Temple's bound by hand for the lowest S level of charges −1, −2, +6 with masses 5, 1, ∞

Particles 1, 2 and 3 have charges −1, −2, +6 and masses 5, 1, ∞, and move in continuous space. With ħ = 1,
H = p₁²/10 + p₂²/2 − 6/r₁ − 12/r₂ + 2/r₁₂,
where r₁ and r₂ are measured from particle 3.
The S sector has L = 0 and even parity. Its continuum starts at E∞ = −90, the 1s energy of the pair (1, 3). Enclose its lowest level E₁ with a single exponential, relative to the binding energy B = E∞ − E₁.

Bounds are rounded outwards (lower ones down, upper ones up). Gaps and the final percentages come from the printed numbers.

The next level. Removing the positive term 2/r₁₂ lowers the first levels to −162 (1s1s) and −108 (1s2s), so, rounding down, E₂ ≥ −108. With no level in between, (H − E₁)(H + 108) ≥ 0, which is Temple's E₁ ≥ ⟨H⟩ − σ²/(−108 − ⟨H⟩) for a state with ⟨H⟩ < −108 and variance σ².

An uncorrelated function. Take φ = exp(−30r₁ − 11r₂), with θᵢ the angle at particle i:
Hφ/φ = −150.5 − 1/r₂ + 2/r₁₂.
Here ⟨1/r₂⟩ = 11 and ⟨1/r₁₂⟩ ≈ 9.6289, so ⟨H⟩ ≈ −150.5000 − 11.0000 + 19.2578 = −142.2422, which rounds up to −142.242. Also ⟨1/r₁₂²⟩ ≈ 165.09, ⟨1/r₂²⟩ = 242 and ⟨1/(r₂r₁₂)⟩ = 257730/1681. The covariances of 1/r₂ and 1/r₁₂ are
[121, 47.4; 47.4, 72.4].
Weighted by the coefficients in Hφ/φ, the diagonal gives 121 + 290 and the cross terms −190, so σ² ≈ 221. Subtracting 221/34.242 gives −148.70 ≤ E₁ ≤ −142.242.

A correlated function. Take φ = exp(−30r₁ − 12r₂ + 1.3r₁₂):
Hφ/φ = −163.014 + 0.44/r₁₂ + 7.8 cos θ₁ + 15.6 cos θ₂.
Here ⟨1/r₁₂⟩ ≈ 9.2492, ⟨cos θ₁⟩ ≈ 0.35164 and ⟨cos θ₂⟩ ≈ 0.87910, so ⟨H⟩ ≈ −163.01400 + 4.06965 + 2.74279 + 13.71396 = −142.4876, which rounds up to −142.487. The covariances of 1/r₁₂, cos θ₁ and cos θ₂ are
[65.0, −0.342, −0.856; −0.342, 0.294, −0.0285; −0.856, −0.0285, 0.0570].
Weighted by the coefficients in Hφ/φ, the diagonal gives 12.58 + 17.89 + 13.87 and the cross terms −21.03, so σ² ≈ 23.3. Subtracting 23.3/34.487 gives −143.163 ≤ E₁ ≤ −142.487.

For scale, a separate calculation with 91 Hylleraas terms gives −142.59729 ≤ E₁ ≤ −142.59710, whose upper end gives B ≈ 52.6. These are several choices of exp(−αr₁ − βr₂ + γr₁₂), some tuned on a coarse grid:
choice | α, β, γ | E₁ ≤ | σ² | E₁ ≥ | gap/B
hydrogenic | 30, 12, 0 | −141.358 | 328 | −151.20 | 0.19
tuned for ⟨H⟩ at γ = 0 | 29.5, 10.5, 0 | −142.364 | 253.2 | −149.74 | 0.14
tuned for Temple at γ = 0 | 30, 11, 0 | −142.242 | 221 | −148.70 | 0.12
tuned for ⟨H⟩ | 29.5, 11, 0.6 | −142.518 | 102.3 | −145.49 | 0.057
tuned for Temple | 30, 12, 1.3 | −142.487 | 23.3 | −143.163 | 0.013
exact cusps | 30, 12, 5/3 | −142.439 | 40.054 | −143.603 | 0.022

One more term, ψ = (1 + t f) exp(−30r₁ − 12r₂ + 1.3r₁₂), with t chosen for the lower bound:
f | t | E₁ ≤ | σ² | E₁ ≥ | gap/B
r₁₂² | −0.86 | −142.4085 | 23.01 | −143.078 | 0.013
r₁r₂ cos θ₃ | 4.1 | −142.537 | 11.44 | −142.869 | 0.0063
r₂ | 0.083 | −142.504 | 22.03 | −143.143 | 0.012
r₂² | 1.3 | −142.5089 | 20.85 | −143.114 | 0.012
The table leaves out f = r₁₂, (r₁ − r₂)², r₁r₂, r₁ and (r₁₂ − r₂), each of which removes under 3% of the lower bound's error. For f = r₁r₂ cos θ₃, in Lehmann's form, E₁ ≥ −108 + ‖(H + 108)ψ‖²/⟨ψ|H + 108|ψ⟩ ≈ −108 − (1212.7 − 4.7735t + 0.48302t²)/(34.488 + 0.0042762t − 0.0032761t²), which at t = 4.1 is at least −142.869.

Measured from −142.59710, that function's upper bound is 0.11% of B higher and its lower bound 0.52% lower, against 37% without repulsion.